Choosing N-representability conditions beyond P, Q and G: 11 electrons in 9 orbitals of the radical O=C1[CH]N=CS1 with its O–C2 bond stretched to 2.50 Å

The radical C₃H₂NOS (SMILES O=C1[CH]N=CS1, with its heavy atoms numbered from the left), with its O–C2 bond stretched from 1.20 to 2.50 Å. It lies in the xy plane. Bond lengths in Å: C2–C3 1.44. We keep 11 electrons in 9 localized ROHF/6-31G orbitals of the doublet, and freeze the other 40. Filled in the mean field: 1 = σ(O–C2), 2 = σ(C2–C3), 3 = πz(C2–C3), 4 = p(O), 5 = pz(S). Half filled: 6 = pz(O). Empty: 7 = πz*(C2–C3), 8 = σ*(C2–C3), 9 = σ*(O–C2).

H = Σ h_pq E_pq + ½ Σ (pq|rs)(E_pq E_rs − δ_qr E_ps), where E_pq = a_p†a_q + b_p†b_q, and a and b annihilate up and down electrons. Our bounds are for this finite model, defined by these rounded integrals, with h_pq = h_qp, (pq|rs) = (qp|rs) = (rs|pq) and all others zero. Repulsion integrals under 12 were replaced by their mean field. All energies are in millihartree.
h11 = −3857, h22 = −4108, h33 = −3277, h44 = −3976, h55 = −2603, h66 = −4012, h77 = −2898, h88 = −2964, h99 = −3785, h12 = −12, h18 = 17, h19 = −142, h24 = −3, h28 = −234, h29 = 33, h35 = −130, h36 = −40, h37 = −296, h56 = −1, h57 = −152, h89 = 108
(11|11) = 485, (11|22) = 291, (11|33) = 268, (11|44) = 499, (11|55) = 181, (11|66) = 505, (11|77) = 252, (11|88) = 285, (11|99) = 465, (22|22) = 710, (22|33) = 482, (22|44) = 177, (22|55) = 238, (22|66) = 177, (22|77) = 474, (22|88) = 643, (22|99) = 396, (33|33) = 422, (33|44) = 173, (33|55) = 237, (33|66) = 174, (33|77) = 420, (33|88) = 465, (33|99) = 341, (44|44) = 796, (44|55) = 134, (44|66) = 729, (44|77) = 163, (44|88) = 177, (44|99) = 424, (55|55) = 425, (55|66) = 133, (55|77) = 235, (55|88) = 232, (55|99) = 206, (66|66) = 824, (66|77) = 164, (66|88) = 177, (66|99) = 429, (77|77) = 455, (77|88) = 485, (77|99) = 321, (88|88) = 636, (88|99) = 382, (99|99) = 516
(12|12) = 15, (14|14) = 22, (16|16) = 22, (18|18) = 15, (19|19) = 190, (23|23) = 60, (27|27) = 25, (28|28) = 144, (29|29) = 31, (37|37) = 120, (38|38) = 25, (39|39) = 13, (46|46) = 40, (49|49) = 16, (57|57) = 19, (69|69) = 17, (78|78) = 36, (79|79) = 12, (89|89) = 25
(11|12) = 17, (11|18) = −20, (11|19) = 61, (11|28) = 48, (11|29) = −22, (11|35) = 22, (11|37) = 62, (11|57) = 20, (11|89) = −14, (22|12) = −25, (22|18) = 39, (22|19) = −130, (22|28) = 17, (22|29) = 29, (22|35) = 16, (22|37) = 13, (22|57) = 50, (22|89) = 17, (33|18) = 21, (33|19) = −103, (33|28) = 18, (33|35) = 15, (33|37) = 21, (33|57) = 41, (33|89) = 13, (44|18) = −32, (44|19) = 212, (44|28) = 19, (44|29) = −16, (44|36) = 13, (44|37) = 27, (44|89) = −25, (55|19) = −42, (55|28) = 14, (55|29) = 15, (55|37) = 23, (55|57) = −38, (55|89) = 16, (66|18) = −33, (66|19) = 217, (66|28) = 19, (66|29) = −16, (66|36) = 15, (66|37) = 27, (66|67) = −13, (66|89) = −26, (77|18) = 25, (77|19) = −96, (77|28) = −19, (77|37) = −22, (77|57) = 42, (77|89) = 12, (88|12) = −22, (88|18) = 38, (88|19) = −122, (88|28) = −12, (88|29) = 20, (88|57) = 51, (88|89) = 16, (99|12) = 18, (99|19) = −25, (99|28) = 85, (99|29) = −16, (99|35) = 30, (99|37) = 90, (99|57) = 30
(12|28) = 21, (12|29) = −19, (12|37) = 19, (12|89) = −12, (14|49) = 18, (16|69) = 19, (17|23) = 14, (18|19) = −19, (18|28) = −13, (18|37) = −13, (19|28) = −40, (19|35) = −12, (19|37) = −41, (19|57) = −13, (19|89) = −15, (23|78) = 41, (27|38) = 24, (28|35) = 23, (28|37) = 100, (29|89) = 23, (35|37) = 30, (39|79) = 12

How cheaply can we bound the energy E of the lowest doublet to within 0.7? The variational 2-RDM (two-electron reduced density matrix) lower bound, or bootstrap, is a semidefinite program. Its unknowns are the one- and two-body moments (expectation values), and it minimizes ⟨H⟩ under conditions that the true state meets. The moments that it finds, the minimizer, need not be those of any state. They can be taken real, and averaged over spin rotations and the changes of orbitals' signs that leave H unchanged. For an open shell, averaging over rotations makes the program smaller but the bound weaker. We start with the sum rules ⟨N⟩ = 11, ⟨E_pq N⟩ = 11⟨E_pq⟩ and ⟨S²⟩ = ¾, and with ⟨O†O⟩ ≥ 0 for every O that removes two electrons (the P condition), adds two (Q) or moves one (G). At each step we try further conditions, going on to larger ones, up to a limit, if none gains much. We shortlist them by their results, and from that list keep the cheapest that meets the target, or else the cheapest that gains at least three quarters as much as the best.

For orbital 1, say, α1 = a1†a1, β1 = b1†b1, α1′ = 1 − α1, n1 = E11, m1 = 2 − n1, S1 is its spin, and z1, s1 and d1 project on zero, single and double occupation. A configuration lists the number of electrons in each orbital. The upper bound comes from a trial state, here the lowest doublet eigenvector, at −23050.54. Its main configurations, with their weights rounded down, are 222221000 77.2%, 022221002 11.1%, 122221001 6.3%, 220221200 1.9%, 211221110 0.70%, 022221011 0.51%. Numbers are computed in floating point unless they are called proved. Proved bounds are rounded outwards. Unproved energies and gains can be off by 1 in their last digit, as we round them so that they add up. Working uses the printed numbers, an expectation value given without working uses the unrounded moments, and a 0 may be a small number rounded.

Step 1. P, Q and G give −23065.27, which leaves a gap of 14.73. We show a few of the moments, rounded, in units of 10⁻³. We mostly pick ones that differ a lot from the trial state's, or that a test below depends on.
moment | meaning | trial state | minimizer
m4 | holes in p(O) | 0 | 137
s6 | pz(O) singly occupied | 1000 | 862
z2 | σ(C2–C3) empty | 4 | 7
m3n7 | holes in πz(C2–C3) times electrons in πz*(C2–C3) | 113 | 153
m5n7 | holes in pz(S) times electrons in πz*(C2–C3) | 2 | 7
S2·S3 | spin correlation of σ(C2–C3) and πz(C2–C3) | −4 | −9
E91 | an electron from σ(O–C2) to σ*(O–C2) | −79 | −61
Against the trial state, the minimizer changes the terms of H that move no electrons by +21.8. Among the others, it saves most on moving an electron from σ(O–C2) to σ*(O–C2) (−10.0), then a pair from σ(O–C2) to σ*(O–C2) (−4.3), then two electrons from σ(C2–C3) and πz(C2–C3) to πz*(C2–C3) and σ*(C2–C3) (−3.2).

To find the numbered tests, we scan thousands of simple inequalities at the minimizer, and pick a few that it breaks, favouring short ones with a large estimated gain.

(1) X = α3′ + β3′ + α5′ − α7 − β7 takes integer values, so X(X − 1) ≥ 0.
⟨½X(X − 1)⟩ = ⟨α7 + β7 + α3′β3′ + α3′α5′ + β3′α5′ − α3′α7 − β3′α7 − α3′β7 − β3′β7 − α5′α7 − α5′β7 + α7β7⟩ = 40 + 40 + 32 + 0 + 0 − 39 − 37 − 37 − 39 − 2 − 1 + 31 = −12, which is impossible. The trial state gives 1.8.

(2) W = 3 S2·S8 + 2 S2·S3 vanishes unless σ(C2–C3) has an unpaired electron. If only orbital 8 has one too, W ≥ −9/4, and if only 3 has, W ≥ −3/2. If both have, W is 5/4 in the quartet and −5/4 ± ½√7 in the doublets. So, rounding down, W ≥ −(21/8) s2.
⟨(21/8) s2 + 3 S2·S8 + 2 S2·S3⟩ = (21/8)(8) + 3(−5) + 2(−9) = −12, which is impossible. The trial state gives 2.

Erdahl's T1 condition is ⟨O†O + OO†⟩ ≥ 0 for any sum O of products of three annihilators. The three-body terms cancel. T2 is like T1, but for products of a creator followed by two annihilators. T2′ extends T2 by letting each of its two squares add its own single annihilators, on any of the same orbitals, to O. Braces limit O to some orbitals. Three sets in braces give the orbitals for each of O's three factors. Doublet or quartet limits O to that spin. We can ask that a few orbitals have a positive reduced density matrix, with only the electron numbers and spins that the other orbitals can complete. Its higher moments are new unknowns, shared with any other condition on those orbitals. A triangle inequality says that the probabilities of an occupation pattern on three spin orbitals and of its opposite have a nonnegative sum. The Brillouin conditions are ⟨[H, E_pq]⟩ = 0, which holds in any eigenstate.
A condition's cost is its number of Lagrange multipliers: one for an equation or inequality, and r(r + 1)/2 for each spin block with r rows, which makes 10044 for P, Q and G. Its least eigenvalue is that of its matrix at the current minimizer, in the moments' units, with a row for each distinct product of operators. Its gain is the rise in the bound when we add it and solve again. A density matrix has a row for each allowed state. Higher moments are chosen to make the least eigenvalue as large as possible, even where kept conditions share them.
To search for good orbitals for a type of condition, we estimate the gains of many choices, solve with up to three of the most promising, and list the best. Other candidates may just take the orbitals of a numbered test. In all we solve with 19 conditions, and list 12.
condition | cost | least eigenvalue | gain
Brillouin conditions | 36 | – | 0.00
density matrix of {2,3,8} | 105 | −0.21 | 0.45
density matrix of {3,5,7} | 105 | −0.37 | 0.49
(1) for every choice of orbitals | 252 | – | 0.42
T2′ on {1,6,9} | 606 | −38 | 1.22
density matrix of {1,4,6,9} | 944 | −0.77 | 5.41
all triangle inequalities | 1632 | −13 | 0.42
doublet T2 on {3,7,9}†{1,3,9}{1,7,8,9} | 1830 | −29 | 0.64
T2 on {1,3,6,7,9}†{1,6}{6,8,9} | 1865 | −39 | 1.46
T1 on {1,2,3,7,8,9} | 2695 | −19 | 4.06
T2′ on {1,4,6,9} | 2928 | −43 | 3.75
T2′ on {1,6,9}†{1,3,6,9}{1,7,8,9} | 5436 | −43 | 2.00
Nothing comes from the Brillouin conditions, since P, Q and G are the same in any orbitals, so that no rotation of the minimizer can lower its energy. We keep the density matrix of {1,4,6,9}, and the gap falls to 9.32.

Step 2. The unit is now 10⁻⁴.
moment | meaning | trial state | minimizer
m4 | holes in p(O) | 3 | 1034
s6 | pz(O) singly occupied | 9999 | 8953
m3n7 | holes in πz(C2–C3) times electrons in πz*(C2–C3) | 1133 | 1448
S6·S7 | spin correlation of pz(O) and πz*(C2–C3) | 1 | −383
E72E83 | electrons from σ(C2–C3) to πz*(C2–C3) and from πz(C2–C3) to σ*(C2–C3) | 117 | −223

(3) X = m3 + m5 − n7, or 4 less the electrons in πz(C2–C3), pz(S) and πz*(C2–C3), takes integer values, so X² ≥ X.
⟨X⟩ = ⟨m3 + m5 − n7⟩ = 955 + 39 − 792 = 202
⟨X²⟩ = ⟨m3 + m5 + n7 + 2 z3 + 2 z5 + 2 d7 + 2 m3m5 − 2 m3n7 − 2 m5n7⟩ = 955 + 39 + 792 + 2(327) + 2(6) + 2(296) + 2(10) − 2(1448) − 2(57) = 54
⟨½X(X − 1)⟩ = ½(54) − ½(202) = −74, which is impossible. The trial state gives 9.8.

(4) The spin of pz(O) can couple to πz*(C2–C3) only while that holds one electron, and S6·S7 is −¾ in a singlet and ¼ in a triplet. So S6·S7 ≥ −¾ s7.
⟨¾ s7 + S6·S7⟩ = ¾(200) + (−383) = −233, which is impossible. The trial state gives 114. Mixing in 233/347 ≈ 67% of the trial state would repair it, so alone it can close at most that much of the gap.

We solve with 16 conditions, and list 11.
condition | cost | least eigenvalue | gain
(4) alone | 1 | – | 0.09
density matrix of {6,7} | 15 | −41 | 0.10
Brillouin conditions | 36 | – | 0.11
density matrix of {3,5,7} | 105 | −2.0 | 0.32
T2′ on {3,7,9} | 606 | −227 | 0.33
T1 on {1,2,3,8,9} | 875 | −65 | 1.37
density matrix of {1,2,8,9} | 944 | −1.9 | 1.83
doublet T2 on {1,2,3,6,7,9}†{1,3,9}{1,7,8} | 5253 | −184 | 0.76
T1 on {1,2,3,5,7,8,9} | 6958 | −142 | 4.12
T2 on {1,2,3,7,8,9}†{2,3,9}{1,3,7,8} | 11802 | −184 | 2.19
doublet T2 on {1,3,6,7,8,9}†{1,3,9}{1,3,6,7,8,9} | 13203 | −239 | 1.06
The last addition has raised the gain of the Brillouin conditions from 0.00 to 0.11. We keep T1 on {1,2,3,5,7,8,9}, and the gap falls to 5.20.

Step 3.
moment | meaning | trial state | minimizer
d7 | πz*(C2–C3) doubly occupied | 252 | 272
m4 | holes in p(O) | 3 | 1644
s6 | pz(O) singly occupied | 9999 | 8388
S6·S7 | spin correlation of pz(O) and πz*(C2–C3) | 1 | −354
E91 | an electron from σ(O–C2) to σ*(O–C2) | −789 | −722

(5) While πz*(C2–C3) holds one electron, the other orbitals have spin 0 or 1, to make ½ in all. Then S7·S = ½(S² + S7² − (S − S7)²) is ¾ or −¼. So S7·S ≥ −¼ s7.
⟨S7·S⟩ = ⟨¾ s7 + S1·S7 + S2·S7 + S3·S7 + S4·S7 + S5·S7 + S6·S7 + S7·S8 + S7·S9⟩ = ¾(187) + (−6) + 26 + (−81) + (−7) + (−12) + (−354) + (−49) + (−20) ≈ −363
⟨¼ s7 + S7·S⟩ = ¼(187) + (−363) ≈ −316, which is impossible. The trial state gives 37.

We solve with 13 conditions, and list 11.
condition | cost | least eigenvalue | gain
(5) alone | 1 | – | 0.16
(5) for every choice of orbitals | 9 | – | 0.16
T2 on {3,4,7}†{3,6}{6,7} | 276 | −159 | 0.16
density matrix of {3,5,6,7} | 944 | −2.7 | 0.95
all triangle inequalities | 1632 | −142 | 0.15
T1 on {2,3,5,6,7,8,9} | 6958 | −133 | 0.36
T2 on {1,2,3,7,8,9}†{2,3,9}{1,3,7,8} | 11802 | −12 | 0.19
quartet T2 on {2,3,5,6,7,8,9}†{1,3,4,5,6,7,8,9}{2,3,4,5,6,7,8,9} | 31878 | −177 | 0.80
all of T1 | 32490 | −149 | 0.81
T2 on {2,3,6,7,8,9}†{2,6,7,8}{1,2,3,5,6,7} | 33381 | −174 | 0.57
T2′ on {2,3,5,6,7,8,9} | 74781 | −192 | 1.64
The last addition has cut the gain of T2 on {1,2,3,7,8,9}†{2,3,9}{1,3,7,8} from 2.19 to 0.19. We keep T2′ on {2,3,5,6,7,8,9}, and the gap falls to 3.56.

In one more step we solve with 5 conditions, but the one that we would keep narrows the gap by only 9%. We stop without it.

These three additions cost 82683, and fall short of the target. Leaving out each addition in turn would lose 4.78, 1.68 and 1.64. For comparison, P, Q and G would leave 8.13 with all of T1 at a cost of 32490, or 0.81 with all of T2′ at a cost of 332028.

For the member of the multiplet with Sz = S, which S₊ annihilates, instead of the average over rotations, P, Q and G alone would cost 29151 and leave an energy gap of 8.65.

For the conditions that we kept, the Lagrange multipliers write H as a constant plus terms with nonnegative expectation values (a sum-of-squares certificate, too long to print). Rounding them and the trial state, checking in exact arithmetic and rounding the result outwards proves −23054.10 ≤ E ≤ −23050.53.
Evaluating the certificate in the trial state shows where the remaining gap is, rounded so as to add up: 0.09 in P, 0.17 in Q, 1.58 in G, 0.40 in the density matrix of {1,4,6,9}, 0.77 in T1 on {1,2,3,5,7,8,9} and 0.55 in T2′ on {2,3,5,6,7,8,9}.